3 to 17 fermions held together by anharmonic springs in two dimensions

N identical fermions move in the two-dimensional continuum at zero total momentum, with H = Σpᵢ²/2m + Σv(rᵢⱼ) over all pairs and v(r) = r² + r⁴. Units are ħ = m = 1. They have two spin states. Bound the bottom E of the spectrum when these hold 2 + 1, 4 + 2, 9 + 2 or 15 + 2 particles.

Bounds are rounded outwards (lower ones down, upper ones up), with each boson energy in the summary rounded up. Gaps come from the printed numbers.

Pairs. At zero total momentum H is the sum over pairs of ap² + v with a = 2/N (Hall–Post), so an even pair is above that operator's lowest even level, and an odd pair above its lowest odd one. Even pairs outnumber odd ones by at most Σ(column − row) over the Young diagram whose columns are the spin populations.
Stars. H is also half the sum, over each choice of a central particle, of the others moving independently around it in ap² + v with a = 1/(N − 1) (Lévy-Leblond). They must fill its levels by Pauli's rule. Let Fₙ be the sum of the lowest n states; labels such as 1p count the levels within a partial wave. A spin state with n particles then contributes [(N − n)Fₙ + nFₙ₋₁]/2.
Upper bounds come from determinants of oscillator orbitals, the lowest being exp(−r²/2s), filled in the order x, y, xx, xy, …. With Q quanta, their internal kinetic energy is (Q + (N − 1))/2s, and their potential energy is a sum of Talmi integrals Iₖ, the means of v in the densities r²ᵏ exp(−r²/2s). As v is convex in r², any tangent α + λr² lies below it, and that solvable problem bounds E from the same side (envelope theory).

N = 2 + 1. At a = 2/3 the even and odd levels are at least 2.314 and 5.043. The diagram gives 0, so on average at least 1.5 of the 3 pairs are odd, and E ≥ 1.5 × 2.314 + 1.5 × 5.043 ≥ 11.03. At a = 1/2 the lowest states are at or above 1.951 (1s) and 4.235 (1p ×2), so E ≥ 0.5 F₂ + 2 F₁ = 0.5 × 6.186 + 2 × 1.951 ≥ 6.99. The determinant has Q = 1 and ⟨H⟩ = 1.5/s + (3/2)I₀ + (3/2)I₁. At s = 0.222, I₀, I₁, … ≈ 0.8383, 2.071, so ⟨H⟩ ≈ 6.757 + 4.364 and E ≤ 11.13. The tangent at r = 0.876 has α ≈ −0.5889 and λ ≈ 2.535, so E ≥ 3α + 3√(6λ) ≥ 9.93.

N = 4 + 2. At a = 1/3 the even and odd levels are at least 1.536 and 3.318. The diagram gives −5, so at least 10 of the 15 pairs are odd, and E ≥ 5 × 1.536 + 10 × 3.318 ≥ 40.86. At a = 1/5 the lowest states are at or above 1.141 (1s), 2.448 (1p ×2) and 3.884 (1d ×2), so E ≥ F₄ + 2 F₃ + 2 F₂ + F₁ = 1 × 9.921 + 2 × 6.037 + 2 × 3.589 + 1 × 1.141 ≥ 30.31. The determinant has Q = 5 and ⟨H⟩ = 5/s + (69/16)I₀ + (153/16)I₁ − (33/16)I₂ + (51/16)I₃. At s = 0.16, I₀, I₁, … ≈ 0.52480, 1.2544, 2.1888, 3.3280, so ⟨H⟩ ≈ 31.250 + 20.352 and E ≤ 51.61. The tangent at r = 0.856 has α ≈ −0.5369 and λ ≈ 2.465, so E ≥ 15α + 10√(12λ) ≥ 46.33.

N = 9 + 2. At a = 2/11 the even and odd levels are at least 1.080 and 2.314. The diagram gives −35, so at least 45 of the 55 pairs are odd, and E ≥ 10 × 1.080 + 45 × 2.314 ≥ 114.9. At a = 1/10 the lowest states are at or above 0.768 (1s), 1.631 (1p ×2), 2.572 (1d ×2), 2.658 (2s), 3.576 (1f ×2) and 3.727 (2p ×2), so E ≥ F₉ + 4.5 F₈ + 4.5 F₂ + F₁ = 1 × 22.711 + 4.5 × 18.984 + 4.5 × 2.399 + 1 × 0.768 ≥ 119.7. The determinant has Q = 18 and ⟨H⟩ = 14/s + (225/32)I₀ + (667/16)I₁ − (287/8)I₂ + (933/16)I₃ − (1117/32)I₄ + (75/4)I₅. At s = 0.118, I₀, I₁, … ≈ 0.34739, 0.80618, 1.3764, 2.0579, 2.8509, 3.7552, so ⟨H⟩ ≈ 118.64 + 77.57 and E ≤ 196.3. The tangent at r = 0.869 has α ≈ −0.5703 and λ ≈ 2.510, so E ≥ 55α + 28√(22λ) ≥ 176.7.

N = 15 + 2. At a = 2/17 the even and odd levels are at least 0.842 and 1.793. The diagram gives −104, so at least 120 of the 136 pairs are odd, and E ≥ 16 × 0.842 + 120 × 1.793 ≥ 228.6. At a = 1/16 the lowest states are at or above 0.589 (1s), 1.244 (1p ×2), 1.953 (1d ×2), 2.012 (2s), 2.707 (1f ×2), 2.811 (2p ×2), 3.500 (1g ×2), 3.641 (2d ×2) and 3.689 (3s), so E ≥ F₁₅ + 7.5 F₁₄ + 7.5 F₂ + F₁ = 1 × 38.002 + 7.5 × 34.313 + 7.5 × 1.833 + 1 × 0.589 ≥ 309.6. The determinant has Q = 41 and ⟨H⟩ = 28.5/s + ⟨V⟩. At s = 0.0942, ⟨H⟩ ≈ 302.55 + 196.91 and E ≤ 499.5. The tangent at r = 0.876 has α ≈ −0.5889 and λ ≈ 2.535, so E ≥ 136α + 57√(34λ) ≥ 449.0.

Summary. The first bound puts every pair in the even level. The gap is between the best lower bound and the upper one, relative to the trial state's kinetic energy.
N | no Pauli rule | parity | stars | envelope | upper bound | gap
2 + 1 | 6.94 | 11.03 | 6.99 | 9.93 | 11.13 | 1.5% (parity)
4 + 2 | 23.04 | 40.86 | 30.31 | 46.33 | 51.61 | 17% (envelope)
9 + 2 | 59.4 | 114.9 | 119.7 | 176.7 | 196.3 | 17% (envelope)
15 + 2 | 114.5 | 228.6 | 309.6 | 449.0 | 499.5 | 17% (envelope)
Subtracting the energy of a Gaussian state of as many bosons proves that antisymmetry costs at least 11.03 − 6.99 = 4.04 for N = 3, 46.33 − 23.17 = 23.16 for N = 6, 176.7 − 59.7 = 117.0 for N = 11 and 449.0 − 115.0 = 334.0 for N = 17.